Chiral XY chain in the potential 0.3(1 − cos x) + 0.4(1 − cos 2x)

An infinite classical chain has planar spins at angles xᵢ, and H = Σ [W(xᵢ₊₁ − xᵢ) + V(xᵢ)], with W(d) = 1 − cos(d − a) and V(x) = 0.3(1 − cos x) + 0.4(1 − cos 2x). Bound the least energy per site, E₀, over all configurations and mean twists, for a = 35°, 60°, 95°, 125°, 140° and 155°.

Bounds are rounded outwards (lower ones down, upper ones up) after allowing for numerical error, so even a round value can move by one in the last place. Gaps come from the printed bounds.

Give the link from x to y the energy W(y − x) + (V(x) + V(y))/2 + u(y) − u(x). For any bounded u the last two terms telescope, so the cheapest link bounds E₀ from below. The symmetry (x, y) → (−y, −x) allows an odd u, so take u = Σ bₘ sin mx, with m = 1 to n. A linear program chooses the bₘ, and interval arithmetic on a refined grid, with a bound on the curvature between its points, proves each minimum. By periodicity only |y − x − a| ≤ π matters.

For a = 35°, the trial state, from a search of periodic ones, has every x = 0°. It gives E₀ ≤ 0.18085, while states with mean steps of 51.4° and 60° lie 227% and 268% higher (such comparisons use unrounded energies, and omit rivals with periods over 7 sites, which can lie closer or slightly lower). With u = 0 a cheapest link runs from about −12° to 12°, and changes sin x by 0.42, which a chain cannot do on average. Percentages are relative to the upper bound.

n | bₘ | lower bound | gap
0 | – | 0.0595 | 67%
1 | 0.58 | 0.18083 | 0.011%

For a = 60°, the trial state has every x = 0°. It gives E₀ ≤ 0.50001, while states with mean steps of 51.4° and 60° lie 15% and 18% higher. With u = 0 a cheapest link runs from about −21° to 21°, and changes sin x by 0.72.

n | bₘ | lower bound | gap
0 | – | 0.171 | 66%
1 | 0.37 | 0.385 | 23%
2 | 0.455, 0.126 | 0.4873 | 2.5%
3 | 0.4471, 0.1515, 0.0372 | 0.49993 | 0.016%

For a = 95°, the trial state takes x = 30.3°, 141.6°, 218.4°, 329.7° and repeats 360° further on, a mean step of 90°. It gives E₀ ≤ 0.62052, while states with mean steps of 102.9° and 120° lie 2.4% and 8.6% higher. With u = 0 a cheapest link runs from about −34° to 34°, and changes sin x by 1.1.

n | bₘ | lower bound | gap
0 | – | 0.410 | 34%
1 | 0.16 | 0.5809 | 6.4%
2 | 0.2023, −0.0175 | 0.5929 | 4.5%
3 | 0.1232, −0.0154, 0.0510 | 0.61728 | 0.52%
5 | not listed | 0.62029 | 0.037%

For a = 125°, the trial state takes x = 39.7°, 180°, 320.3° and repeats 360° further on, a mean step of 120°. It gives E₀ ≤ 0.58748, while states with mean steps of 144° and 154.3° lie 5.3% and 10% higher. With u = 0 a cheapest link runs from about 15° to 155°, and changes sin x by 0.16.

n | bₘ | lower bound | gap
0 | – | 0.423 | 28%
1 | 0.06 | 0.427 | 27%
2 | 0.128, −0.140 | 0.5694 | 3.1%
3 | 0.1431, −0.1310, −0.0238 | 0.5723 | 2.6%
5 | not listed | 0.58737 | 0.019%

For a = 140°, the trial state takes x = 0°, 180° and repeats 360° further on, a mean step of 180°. It gives E₀ ≤ 0.53396, while states with mean steps of 154.3° and 144° lie 4.0% and 6.1% higher. With u = 0 a cheapest link runs from about 12° to 162°, and changes sin x by 0.10.

n | bₘ | lower bound | gap
0 | – | 0.366 | 31%
1 | 0.04 | 0.368 | 31%
2 | 0.09, −0.22 | 0.5071 | 5.0%
3 | 0.118, −0.223, −0.031 | 0.5170 | 3.2%
5 | not listed | 0.53393 | 0.0056%

For a = 155°, the trial state takes x = 0°, 180° and repeats 360° further on, a mean step of 180°. It gives E₀ ≤ 0.39370, while states with mean steps of 154.3° and 144° lie 32% and 45% higher. With u = 0 a cheapest link runs from about 7° to 169°, and changes sin x by 0.069.

n | bₘ | lower bound | gap
0 | – | 0.3263 | 17%
1 | 0.03 | 0.3269 | 17%
2 | 0, −0.21 | 0.39368 | 0.0051%

The lower bounds took 5 s.